Six quantum particles joined as a network of 7 bonds: bounds from springs

Six distinguishable particles of mass 1 move in the two-dimensional continuum at zero total momentum. They are bonded along 15, 16, 23, 24, 25, 34, 35, and H = Σpᵢ²/2mᵢ + Σ_bonds v(r), with ħ = 1. Bound the ground-state energy E for v = −1/r and v = r^(3/2).

Bounds are rounded outwards (lower ones down, upper ones up), and the constants in their formulas in the safe direction; error margins can move even an exact value by one in its last digit. Percentages come from the printed numbers.

If the kinetic energy is at least Σap², with each p conjugate to its bond, then E is at least the sum of the lowest levels e(a) of ap² + v. The naive split divides each particle's 1/2m equally among its bonds. Any springs kr²/2 on the bonds give a split that wastes nothing: if their ground state has ⟨r²⟩ = D on a bond, then a = kD²/2 and p = Σₗ⟨rₗ·r⟩pₗ/⟨r²⟩ (optimized Hall–Post). In the tables D, a and e are rounded down in turn, and sums count each bond of a row. For k = 1 the normal modes' z = ω² solve (z − 2)(z − 3)(z − 4)(z² − 5z + 2) = 0, and are 0.438, 2, 3, 4, 4.56, so Σω = ΣD ≈ 7.94.
bonds | naive a | D | a
15 | 1/4 + 1/6 = 5/12 | 1.2588582 | 0.7923619
16 | 1/4 + 1/2 = 3/4 | 1.3558335 | 0.9191422
23 | 1/6 + 1/6 = 1/3 | 0.9999999 | 0.4999999
24, 34 | 1/6 + 1/4 = 5/12 | 1.1016739 | 0.6068426
25, 35 | 1/6 + 1/6 = 1/3 | 1.0630786 | 0.5650680

For v = −1/r, scaling gives e(a) = −1/a. The best springs obey k ∝ 1/D^(3/2), solved by iteration (0.05 s) and rounded.
bond | naive e | e at k = 1 | tuned k | D | a | e
15 | −2.4000 | −1.2621 | 0.37 | 2.0266 | 0.7598 | −1.3162
16 | −1.3334 | −1.0880 | 0.23 | 2.7849 | 0.8919 | −1.1213
23 | −3.0000 | −2.0001 | 1 | 1.0454 | 0.5464 | −1.8302
24 (×2) | −2.4000 | −1.6479 | 0.8 | 1.2137 | 0.5892 | −1.6973
25 (×2) | −3.0000 | −1.7697 | 0.86 | 1.1573 | 0.5759 | −1.7365
Summing over bonds gives E ≥ −17.5334 (naive), −11.1854 (k = 1) and −11.1353 (tuned k). Parabolas α + 0.764 kr²/2 that touch v lie above it, so envelope theory gives Σα + Σω ≤ −8.3498 + 6.3684 × √0.764, and E ≤ −2.7833. A Gaussian with variances sD has ⟨H⟩ ≤ 1.5921/s − 7.4624/√s, so E ≤ −8.7443 at s = 0.182. Write it as exp(−ρ²/4s). Any function of this hyperradius ρ sees at most −0.63684∇² − 21.775/ρ in 10 dimensions, the operator that reproduces those terms, so E ≤ −9.1918. A sum of 50 Gaussians reaches −10.2458 (11 s).
Thus −11.1353 ≤ E ≤ −10.2458. Relative to the best upper bound, the three splits fall short by 71%, 9.2% and 8.7%, and the envelope misses by 73%. Tuning the springs closes 5% of the gap left at k = 1.

For v = r^(3/2), scaling gives e(a) ≥ 1.88446 a^(3/7). The best springs obey k ∝ 1/D^(1/4), solved by iteration (0.05 s) and rounded.
bond | naive e | e at k = 1 | tuned k | D | a | e
15 | 1.294 | 1.705565 | 0.94 | 1.2970864 | 0.7907435 | 1.704071
16 | 1.665 | 1.817581 | 0.92 | 1.4126702 | 0.9179930 | 1.816606
23 | 1.176 | 1.400148 | 1 | 1.0063092 | 0.5063291 | 1.407716
24 (×2) | 1.294 | 1.521316 | 0.97 | 1.1162738 | 0.6043425 | 1.518627
25 (×2) | 1.176 | 1.475517 | 0.98 | 1.0740221 | 0.5652265 | 1.475694
Summing over bonds gives E ≥ 9.075 (naive), 10.916960 (k = 1) and 10.917035 (tuned k). Parabolas α + 1.59 kr²/2 that touch v lie above it, so envelope theory gives Σα + Σω ≤ 1.639 + 7.796 × √1.59, and E ≤ 11.470. A Gaussian with variances sD has ⟨H⟩ ≤ 1.94898/s + 12.0531 s^(3/4), so E ≤ 10.9285 at s = 0.416. Functions of its hyperradius see at most −0.779592∇² + 2.18322 ρ^(3/2) in 10 dimensions, so E ≤ 10.9250. A sum of 50 Gaussians reaches 10.9202 (16 s).
Thus 10.917035 ≤ E ≤ 10.9202. Relative to the best upper bound, the three splits fall short by 17%, 0.030% and 0.029%, and the envelope misses by 5.0%. Tuning the springs closes 2% of the gap left at k = 1.